BH₃⁷⁺ as an irregular cluster: a two-sided bound from Temple's inequality, with the next level bounded by Sturmians

An electron moves around these fixed nuclei, with positions (x, y, z) in bohr:
  1: charge 5 at (0, 0.01, 0)
  2: charge 1 at (0.25, −0.15, −0.32)
  3: charge 1 at (−0.01, −0.42, −0.06)
  4: charge 1 at (−0.56, −0.16, −0.22)
E is the ground-state energy. In atomic units, without the constant repulsion between the nuclei, H = −∇²/2 + V, where V is the sum over the nuclei of −(charge)/(distance from the nucleus). Write Δ for ∇².
A variational calculation with many Gaussians gives E ≈ −18.684 (computed). It guides the search, but the proof does not rely on it. The task is to bound E from both sides, without a basis set. Proved bounds are rounded outwards at each step, and the window comes from the printed bounds.

Let E₁ be the next level. On these states (H − E)(H − E₁) ≥ 0, as no level lies between. For a trial state with mean ⟨H⟩ < E₁ and variance σ² = ⟨H²⟩ − ⟨H⟩², that gives
  ⟨H⟩ − σ²/(E₁ − ⟨H⟩) ≤ E ≤ ⟨H⟩ (Temple's inequality).
E₁ may be replaced by a proved lower bound that is still above ⟨H⟩, but not by a variational estimate, which is too high. So first bound E₁ from below.

Let T = (k² − ∇²)/2. By the Birman–Schwinger principle, H has as many levels below −k²/2 as −kT⁻¹V has eigenvalues above k. For one nucleus of charge Z, that operator's eigenvalues are Z/n, and its eigenfunctions are the Sturmians of shell n, which are hydrogen-like orbitals that all have the exponent k. Keep the shells n ≤ N on each nucleus, and raise its other eigenvalues to Z/(N + 1). In the inner product ⟨f|T|g⟩, that gives
  −kT⁻¹V ≤ C + F,
where the number C is the sum of Z/(N + 1) over the nuclei, and F is the sum of Z(1/n − 1/(N + 1)) times the projection on each shell that is kept. F has finite rank, so its eigenvalues are those of a small matrix of the Sturmians' overlaps. These are polynomials times exponentials, such as (1 + kR) exp(−kR) for two 1s Sturmians a distance R apart. If C plus F's second largest eigenvalue on these states is at most k, then E₁ ≥ −k²/2. Here are the smallest such k, rounded up, as shells are added:
  N | size of the matrix | C | k | F's two largest eigenvalues | −k²/2, rounded down
  1 | 4 | 4.000 | 4.52 | 2.748, 0.513 | −10.3
  2 | 20 | 2.667 | 4.11 | 3.981, 1.437 | −8.5
One more step, not shown, raises the bound by less than 5% of its distance from the computed E, so it is not kept. At k = 4.11, the condition was verified in interval arithmetic, which proves E₁ ≥ −8.5.

Terms that are alike share a coefficient, and are written as sums:
  Σ is over all the nuclei
  Σ_A is over nucleus 1
  Σ_C is over nucleus 3
  Σ_K is over the pair (1, 2), 0.44 apart
  Σ_L is over the pair (1, 3), 0.43 apart
  Σ_M is over the pair (2, 3), 0.46 apart
  Σ_N is over the pair (1, 4), 0.63 apart
  Σ_O is over the pair (3, 4), 0.63 apart
  Σ_P is over the pair (2, 4), 0.82 apart
Inside a sum, a is the electron's distance from the first nucleus and b from the second. So |∇a| = 1 and Δa = 2/a, and c = ∇a·∇b is the cosine of the angle between the directions to the two nuclei. Also r² = x² + y² + z².

Now take ψ = P, with P a combination of Slater-like functions, so that Hψ = VP − ΔP/2. The variance is the mean square of Hψ/ψ − ⟨H⟩, the deviation of the local energy. The tables of regions show where that is large, but do not steer the search. Each round scans a fixed list of functions, with exponents and constants sized from the variational calculation, skipping any that are nearly combinations of those in use. Of the candidates that do not raise ⟨H⟩ too far, it keeps the one that gives the least σ². The others shown are sampled afterwards, favouring a low σ² or ⟨H⟩ but leaving out near-ties with the one kept. These rounds are only computed, and the last state is then treated rigorously.

Using the computed E, draw an exponent at random near 0.9√(−2E), and round it. Start with equal orbitals on all the nuclei, P = Σ(exp(−5.5a)).
Then ⟨H⟩ ≈ −13.5 and σ² ≈ 260. Temple's correction is about 260/5.0 ≈ 52.

Round 1. The variance comes from these regions:
  region | probability | share of σ² | mean deviation there
  within 0.2 of nucleus 1 | 10% | 8% | −14
  within 0.2 of nucleus 2 | 9% | 26% | 13
  within 0.2 of nucleus 3 | 10% | 25% | 12
  within 0.2 of nucleus 4 | 6% | 33% | 23
  in between | 59% | 8% | −4
  over 0.5 from every nucleus | 6% | under 0.5% | −3.5
Some of the candidates have these Laplacians:
  f = Σ_K((a − b) exp(−5.5a)), Δf = Σ_K((2/a − 2/b − 22 + 11b/a + 30.25a − 30.25b + 11c) exp(−5.5a)).
  f = Σ_N(ab exp(−5a − 5b)), Δf = Σ_N((2a/b + 2b/a − 10a(2 + c) − 10b(2 + c) + 2c + 50ab(1 + c)) exp(−5a − 5b)).
  f = Σ_L(exp(−5.5a)/(0.3 + b)), Δf = Σ_L((−11/(a(0.3 + b)) + 30.25/(0.3 + b) − 2/(b(0.3 + b)²) + 11c/(0.3 + b)² + 2/(0.3 + b)³) exp(−5.5a)).
  f = Σ_A(exp(−5.5a)), Δf = Σ_A((30.25 − 11/a) exp(−5.5a)).
With the coefficients that minimize σ² for each of the 90 candidates, the results include:
  function | its coefficient | ⟨H⟩ | σ²
  Σ_K((a − b) exp(−5.5a)) | −4.4 | −15.99 | 211
  Σ_N(ab exp(−5a − 5b)) | 190 | −14.19 | 131
  Σ_L(exp(−5.5a)/(0.3 + b)) | 20 | −18.07 | 36.6
  Σ_A(exp(−5.5a)) | 28 | −18.56 | 7.40
Keep Σ_A(exp(−5.5a)). Rounded, P = Σ(exp(−5.5a)) + 30 Σ_A(exp(−5.5a)).
Then ⟨H⟩ ≈ −18.55 and σ² ≈ 7.4. Temple's correction is about 7.4/10 ≈ 0.74.

Round 2. The variance comes from these regions:
  region | probability | share of σ² | mean deviation there
  within 0.2 of nucleus 1 | 36% | 69% | 1.4
  within 0.2 of nucleus 2 | 2% | 4% | −2.7
  within 0.2 of nucleus 3 | 3% | 5% | −3.1
  within 0.2 of nucleus 4 | under 0.5% | 5% | 4
  in between | 54% | 17% | −0.8
  over 0.5 from every nucleus | 5% | under 0.5% | 0.7
Some of the candidates have these Laplacians:
  f = Σ_A(a exp(−5.5a)), Δf = Σ_A((2/a − 22 + 30.25a) exp(−5.5a)).
  f = exp(−5.5√(0.05 + r²)), Δf = (30.25r²/(0.05 + r²) + 5.5r²/((0.05 + r²)√(0.05 + r²)) − 16.5/√(0.05 + r²)) exp(−5.5√(0.05 + r²)).
  f = Σ_K((a + b) exp(−2.75a − 2.75b)), Δf = Σ_K((2/a − 5.5(a + b)/a + 2/b − 5.5(a + b)/b − 11(1 + c) + 15.125(1 + c)(a + b)) exp(−2.75a − 2.75b)).
  f = Σ_L(exp(−4.4a − 1.1b)), Δf = Σ_L((−8.8/a − 2.2/b + 1.21(17 + 8c)) exp(−4.4a − 1.1b)).
  f = Σ_N((a − b) exp(−5.5a)), Δf = Σ_N((2/a − 2/b − 22 + 11b/a + 30.25a − 30.25b + 11c) exp(−5.5a)).
  f = Σ_L((a − b) exp(−5.5a)), Δf = Σ_L((2/a − 2/b − 22 + 11b/a + 30.25a − 30.25b + 11c) exp(−5.5a)).
With the coefficients that minimize σ² for each of the 89 candidates, the results include:
  function | its coefficient | ⟨H⟩ | σ²
  Σ_A(a exp(−5.5a)) | 17 | −18.565 | 2.21
  exp(−5.5√(0.05 + r²)) | 11 | −18.591 | 1.93
  Σ_K((a + b) exp(−2.75a − 2.75b)) | 16 | −18.545 | 3.45
  Σ_L(exp(−4.4a − 1.1b)) | 30 | −18.649 | 1.07
  Σ_N((a − b) exp(−5.5a)) | 15 | −18.581 | 2.46
  Σ_L((a − b) exp(−5.5a)) | 19 | −18.650 | 1.16
Keep Σ_L(exp(−4.4a − 1.1b)). Rounded, P = Σ(exp(−5.5a)) + 30 Σ_A(exp(−5.5a)) + 30 Σ_L(exp(−4.4a − 1.1b)).
Then ⟨H⟩ ≈ −18.65 and σ² ≈ 1.1. Temple's correction is about 1.1/10 ≈ 0.11.

Round 3. The variance comes from these regions:
  region | probability | share of σ² | mean deviation there
  within 0.2 of nucleus 1 | 33% | 25% | 0.3
  within 0.2 of nucleus 2 | 3% | 26% | −3.1
  within 0.2 of nucleus 3 | 3% | 6% | 0.8
  within 0.2 of nucleus 4 | under 0.5% | 6% | 0.1
  in between | 56% | 33% | −0.2
  over 0.5 from every nucleus | 5% | 4% | 0.8
Some of the candidates have these Laplacians:
  f = Σ_P(exp(−5.5a)/(0.3 + b)), Δf = Σ_P((−11/(a(0.3 + b)) + 30.25/(0.3 + b) − 2/(b(0.3 + b)²) + 11c/(0.3 + b)² + 2/(0.3 + b)³) exp(−5.5a)).
  f = Σ_M(exp(−5.5b)/(0.3 + a)), Δf = Σ_M((−11/(b(0.3 + a)) + 30.25/(0.3 + a) − 2/(a(0.3 + a)²) + 11c/(0.3 + a)² + 2/(0.3 + a)³) exp(−5.5b)).
  f = Σ_M(exp(−5.5a − 2.75b)), Δf = Σ_M((−11/a − 5.5/b + 7.5625(5 + 4c)) exp(−5.5a − 2.75b)).
With the coefficients that minimize σ² for each of the 88 candidates, the results include:
  function | its coefficient | ⟨H⟩ | σ²
  Σ_P(exp(−5.5a)/(0.3 + b)) | 2.4 | −18.659 | 0.778
  Σ_K((a − b) exp(−5.5a)) | 10 | −18.666 | 0.578
  Σ_M(exp(−5.5b)/(0.3 + a)) | −0.26 | −18.650 | 1.04
  Σ_M(exp(−5.5a − 2.75b)) | 6.2 | −18.656 | 0.822
  x² exp(−5.5√(0.05 + r²))/(0.05 + r²) | 2.8 | −18.650 | 0.993
Keep Σ_K((a − b) exp(−5.5a)). Rounded, P = Σ(exp(−5.5a)) + 40 Σ_A(exp(−5.5a)) + 20 Σ_L(exp(−4.4a − 1.1b)) + 10 Σ_K((a − b) exp(−5.5a)).
Then ⟨H⟩ ≈ −18.665 and σ² ≈ 0.59. Temple's correction is about 0.59/10 ≈ 0.059.

Round 4. The variance comes from these regions:
  region | probability | share of σ² | mean deviation there
  within 0.2 of nucleus 1 | 33% | 23% | 0.2
  within 0.2 of nucleus 2 | 3% | 20% | −1.9
  within 0.2 of nucleus 3 | 3% | 2% | −0.4
  within 0.2 of nucleus 4 | under 0.5% | 12% | 0.2
  in between | 56% | 35% | −0.1
  over 0.5 from every nucleus | 5% | 8% | 0.9
Some of the candidates have these Laplacians:
  f = Σ_K((b − a) exp(−5.5b)), Δf = Σ_K((−2/a + 2/b − 22 + 11a/b − 30.25a + 30.25b + 11c) exp(−5.5b)).
  f = Σ_O(exp(−7.5a − 7.5b)), Δf = Σ_O((−15/a − 15/b + 112.5(1 + c)) exp(−7.5a − 7.5b)).
  f = Σ_N(b² exp(−5.5a)), Δf = Σ_N((6 − 11b²/a + 30.25b² − 22bc) exp(−5.5a)).
  f = Σ_P(exp(−5.5a − 2.75b)), Δf = Σ_P((−11/a − 5.5/b + 7.5625(5 + 4c)) exp(−5.5a − 2.75b)).
  f = z exp(−5.5√(0.05 + r²))/(0.05 + r²), Δf = (−27.5z/((0.05 + r²)√(0.05 + r²)) − 10z/(0.05 + r²)² + 30.25r²z/(0.05 + r²)² + 27.5r²z/((0.05 + r²)²√(0.05 + r²)) + 8r²z/(0.05 + r²)³) exp(−5.5√(0.05 + r²)).
With the coefficients that minimize σ² for each of the 87 candidates, the results include:
  function | its coefficient | ⟨H⟩ | σ²
  Σ_K((b − a) exp(−5.5b)) | −0.80 | −18.666 | 0.549
  Σ_O(exp(−7.5a − 7.5b)) | no gain (meaning under about 1%)
  Σ_N(b² exp(−5.5a)) | −3.8 | −18.674 | 0.490
  Σ_P(exp(−5.5a − 2.75b)) | 12 | −18.671 | 0.408
  z exp(−5.5√(0.05 + r²))/(0.05 + r²) | no gain
  Σ_N(ab exp(−5a − 5b)) | 100 | −18.668 | 0.425
Keep Σ_P(exp(−5.5a − 2.75b)). Rounded, P = Σ(exp(−5.5a)) + 54 Σ_A(exp(−5.5a)) + 30 Σ_L(exp(−4.4a − 1.1b)) + 12 Σ_K((a − b) exp(−5.5a)) + 10 Σ_P(exp(−5.5a − 2.75b)).
Then ⟨H⟩ ≈ −18.669 and σ² ≈ 0.42. Temple's correction is about 0.42/10 ≈ 0.042.

Round 5. The variance comes from these regions:
  region | probability | share of σ² | mean deviation there
  within 0.2 of nucleus 1 | 33% | 29% | 0.2
  within 0.2 of nucleus 2 | 3% | 12% | −1.1
  within 0.2 of nucleus 3 | 3% | 5% | −0.6
  within 0.2 of nucleus 4 | under 0.5% | 6% | −0.9
  in between | 56% | 38% | −0.1
  over 0.5 from every nucleus | 5% | 10% | 0.8
Some of the candidates have these Laplacians:
  f = Σ_N((b² − a²) exp(−15b)), Δf = Σ_N((30a²/b − 90b − 225a² + 60ac + 225b²) exp(−15b)).
  f = Σ_K(exp(−5.5a − 2.75b)), Δf = Σ_K((−11/a − 5.5/b + 7.5625(5 + 4c)) exp(−5.5a − 2.75b)).
  f = Σ_P(ab exp(−5a − 5b)), Δf = Σ_P((2a/b + 2b/a − 10a(2 + c) − 10b(2 + c) + 2c + 50ab(1 + c)) exp(−5a − 5b)).
  f = Σ_P(exp(−5.5b)/(1 + a)), Δf = Σ_P((−11/(b(1 + a)) + 30.25/(1 + a) − 2/(a(1 + a)²) + 11c/(1 + a)² + 2/(1 + a)³) exp(−5.5b)).
With the coefficients that minimize σ² for each of the 86 candidates, the results include:
  function | its coefficient | ⟨H⟩ | σ²
  Σ_N((b² − a²) exp(−15b)) | 0.60 | −18.672 | 0.383
  Σ_N(b² exp(−5.5a)) | −4.1 | −18.676 | 0.355
  Σ_K(exp(−5.5a − 2.75b)) | −2.0 | −18.671 | 0.404
  Σ_N(ab exp(−5a − 5b)) | 110 | −18.673 | 0.318
  Σ_P(ab exp(−5a − 5b)) | 200 | −18.676 | 0.278
  Σ_P(exp(−5.5b)/(1 + a)) | −0.49 | −18.671 | 0.400
Keep Σ_P(ab exp(−5a − 5b)). Rounded, P = Σ(exp(−5.5a)) + 43 Σ_A(exp(−5.5a)) + 20 Σ_L(exp(−4.4a − 1.1b)) + 9 Σ_K((a − b) exp(−5.5a)) + 10 Σ_P(exp(−5.5a − 2.75b)) + 200 Σ_P(ab exp(−5a − 5b)).
Then ⟨H⟩ ≈ −18.675 and σ² ≈ 0.28. Temple's correction is about 0.28/10 ≈ 0.028.

Round 6. The variance comes from these regions:
  region | probability | share of σ² | mean deviation there
  within 0.2 of nucleus 1 | 33% | 24% | 0.03
  within 0.2 of nucleus 2 | 3% | 11% | −0.6
  within 0.2 of nucleus 3 | 3% | 6% | −0.6
  within 0.2 of nucleus 4 | under 0.5% | 6% | 0.2
  in between | 56% | 40% | −0.03
  over 0.5 from every nucleus | 5% | 13% | 0.8
Some of the candidates have these Laplacians:
  f = Σ_P((a − b)² exp(−2.75a − 2.75b)), Δf = Σ_P((4(a − b)/a − 5.5(a − b)²/a − 4(a − b)/b − 5.5(a − b)²/b + 4(1 − c) + 15.125(1 + c)(a − b)²) exp(−2.75a − 2.75b)).
  f = Σ_C(a² exp(−15a)), Δf = Σ_C((6 − 90a + 225a²) exp(−15a)).
  f = Σ_K((a² − b²) exp(−10a)), Δf = Σ_K((−60a + 20b²/a + 100a² − 100b² + 40bc) exp(−10a)).
With the coefficients that minimize σ² for each of the 85 candidates, the results include:
  function | its coefficient | ⟨H⟩ | σ²
  x² exp(−5.5√(0.05 + r²))/(0.05 + r²) | 1.5 | −18.676 | 0.263
  Σ_P((a − b)² exp(−2.75a − 2.75b)) | −2.3 | −18.676 | 0.275
  Σ_C(a² exp(−15a)) | no gain
  Σ_N(b² exp(−5.5a)) | −3.2 | −18.679 | 0.229
  Σ_K((a² − b²) exp(−10a)) | −9.0 | −18.676 | 0.238
Keep Σ_N(b² exp(−5.5a)). Rounded, P = Σ(exp(−5.5a)) + 44 Σ_A(exp(−5.5a)) + 20 Σ_L(exp(−4.4a − 1.1b)) + 10 Σ_K((a − b) exp(−5.5a)) + 9 Σ_P(exp(−5.5a − 2.75b)) + 200 Σ_P(ab exp(−5a − 5b)) − 3 Σ_N(b² exp(−5.5a)).
Then ⟨H⟩ ≈ −18.679 and σ² ≈ 0.23. Temple's correction is about 0.23/10 ≈ 0.023.
One more round still finds a gain, but only six rounds were planned, so stop here.

For the last state kept, integration with interval arithmetic on boxes, with separate bounds at the nuclei and far away, gives −18.6810 ≤ ⟨H⟩ ≤ −18.6766 and σ² ≤ 0.234. Temple's correction is at most 0.234/10.1 ≤ 0.0232, which proves −18.7042 ≤ E ≤ −18.6766, a window of 0.028.